A sum of squares for a compass model on an open chain of six sites

Each site has a spin ½ with Pauli matrices X, Y, Z, and a string is a product of these. Enclose the lowest eigenvalue E₀ of
  (a) H = X₁X₂ + Z₂Z₃ + X₃X₄ + Z₄Z₅ + X₅X₆
  (b) H = 2Z₁Z₂ + 3X₂X₃ + 2Y₃Y₄ + 3Z₄Z₅ + 2X₅X₆

Bounds are rounded outwards (lower ones down, upper ones up). Unless stated otherwise, percentages come from the rounded numbers as printed.

(a) Giving each term its own lowest eigenvalue, E₀ ≥ −5. The aim is to write the energy as a constant plus squares A†A, whose means cannot be negative. H is unchanged by the site permutation (1 6)(2 5)(3 4). Average the ground state over the group that this generates, and write ≃ between operators that then have equal means. Then H ≃ 2X₁X₂ + 2Z₂Z₃ + X₃X₄. In A†A, two strings with real coefficients leave a cross term only if they commute, and a relative factor i reverses that. Take
  A₁ = 7 + 9X₃X₄ − 4iX₁Y₂Z₃ − 5iX₃Y₄Z₅
    A₁†A₁ = 171 + 126X₃X₄ − 72X₁Y₂Y₃X₄ + 90Z₄Z₅ ≃ 171 + 126X₃X₄ − 72X₁Y₂Y₃X₄ + 90Z₂Z₃
  A₂ = 5Z₂ + 3Z₃ + 4iX₁Y₂ + iY₃X₄
    A₂†A₂ = 51 + 30Z₂Z₃ + 40X₁X₂ + 6X₃X₄ + 8X₁Y₂Y₃X₄
Let W = A₁†A₁ + 9A₂†A₂, and compare it with the energy term by term:
operator | coefficient in W | in 180H
X₁X₂ | 9·40 = 360 | 360
Z₂Z₃ | 90 + 9·30 = 360 | 360
X₃X₄ | 126 + 9·6 = 180 | 180
X₁Y₂Y₃X₄ | −72 + 9·8 = 0 | 0
1 | 171 + 9·51 = 630 | 0
So 180H ≃ W − 630. As ⟨W⟩ ≥ 0, E₀ ≥ −7/2 = −3.5.

For an upper bound, start from the uniform mixture with X₁X₂ = X₃X₄ = X₅X₆ = −1. With c = cos θ and s = sin θ, U = exp(iθG/2) has U†PU = cP + i·sPG if P anticommutes with G. Apply U in turn for
  G = X₃Y₄Z₅, c₁ = 15/17, s₁ = 8/17
  G = X₁Y₂Z₃, c₂ = 15/17, s₂ = 8/17
Only products of the fixed strings have nonzero means in the starting state, so ⟨X₁X₂⟩ = −c₂ = −15/17, ⟨Z₂Z₃⟩ = −s₂ = −8/17, ⟨X₃X₄⟩ = −c₁c₂ = −225/289, ⟨Z₄Z₅⟩ = −s₁ = −8/17, ⟨X₅X₆⟩ = −c₁ = −15/17. This gives ⟨H⟩ = −15/17 − 8/17 − 225/289 − 8/17 − 15/17 = −1007/289 ≤ −3.4844.

Hence −3.5 ≤ E₀ ≤ −3.4844, a gap of 0.45% of the trial energy's depth below the spectrum's mean (at 0). Numerically (uncertified) E₀ ≈ −3.4940, so the upper bound has 62% of the slack. Of the unrounded lower bound's slack in the ground state, in shares rounded to add up, the squares in turn hold 63%, 37%.

(b) Term by term, E₀ ≥ −12. Take
  A₁ = 4 + 6X₂X₃ − 4iZ₁Y₂X₃ − iY₃X₄Z₅
    A₁†A₁ = 69 + 48X₂X₃ + 48Z₁Z₂ + 12X₂Z₃X₄Z₅
  A₂ = 3 + 2Z₄Z₅ + 2X₅X₆
    A₂² = 17 + 12Z₄Z₅ + 12X₅X₆
  A₃ = 2Y₃ + 2Y₄ − iX₂Z₃ + iX₄Z₅
    A₃†A₃ = 10 + 8Y₃Y₄ + 4X₂X₃ + 4Z₄Z₅ − 2X₂Z₃X₄Z₅
Let W = A₁†A₁ + 4A₂² + 6A₃†A₃:
operator | in W | in 24H
Z₁Z₂ | 48 | 48
X₂X₃ | 48 + 6·4 = 72 | 72
Y₃Y₄ | 6·8 = 48 | 48
Z₄Z₅ | 4·12 + 6·4 = 72 | 72
X₅X₆ | 4·12 = 48 | 48
X₂Z₃X₄Z₅ | 12 + 6·(−2) = 0 | 0
1 | 69 + 4·17 + 6·10 = 197 | 0
So 24H = W − 197. Thus E₀ ≥ −197/24 ≥ −8.2084.

For an upper bound, take these blocks side by side (unnormalized, with Z = 1 on ↑):
  |↑↑↑⟩ − i|↑↑↓⟩ + 3i|↑↓↑⟩ − 3|↑↓↓⟩ on sites 1, 2 and 3, with ⟨Y₃⟩ = 4/5, ⟨Z₁Z₂⟩ = −4/5, ⟨X₂X₃⟩ = −3/5
  |↑↑↑⟩ − 2|↑↓↓⟩ − 2i|↓↑↑⟩ + i|↓↓↓⟩ on sites 4, 5 and 6, with ⟨Y₄⟩ = ⟨X₅X₆⟩ = −4/5, ⟨Z₄Z₅⟩ = −3/5
A term's mean is the product of its parts' means in the blocks. This gives ⟨H⟩ = 2·(−4/5) + 3·(−3/5) + 2·(4/5)·(−4/5) + 3·(−3/5) + 2·(−4/5) = −8.08.

Hence −8.2084 ≤ E₀ ≤ −8.08, a gap of 1.6% of the trial energy's depth below the spectrum's mean (at 0). Numerically E₀ ≈ −8.1491, so the upper bound has 54% of the slack. The squares hold 15%, 53%, 32%.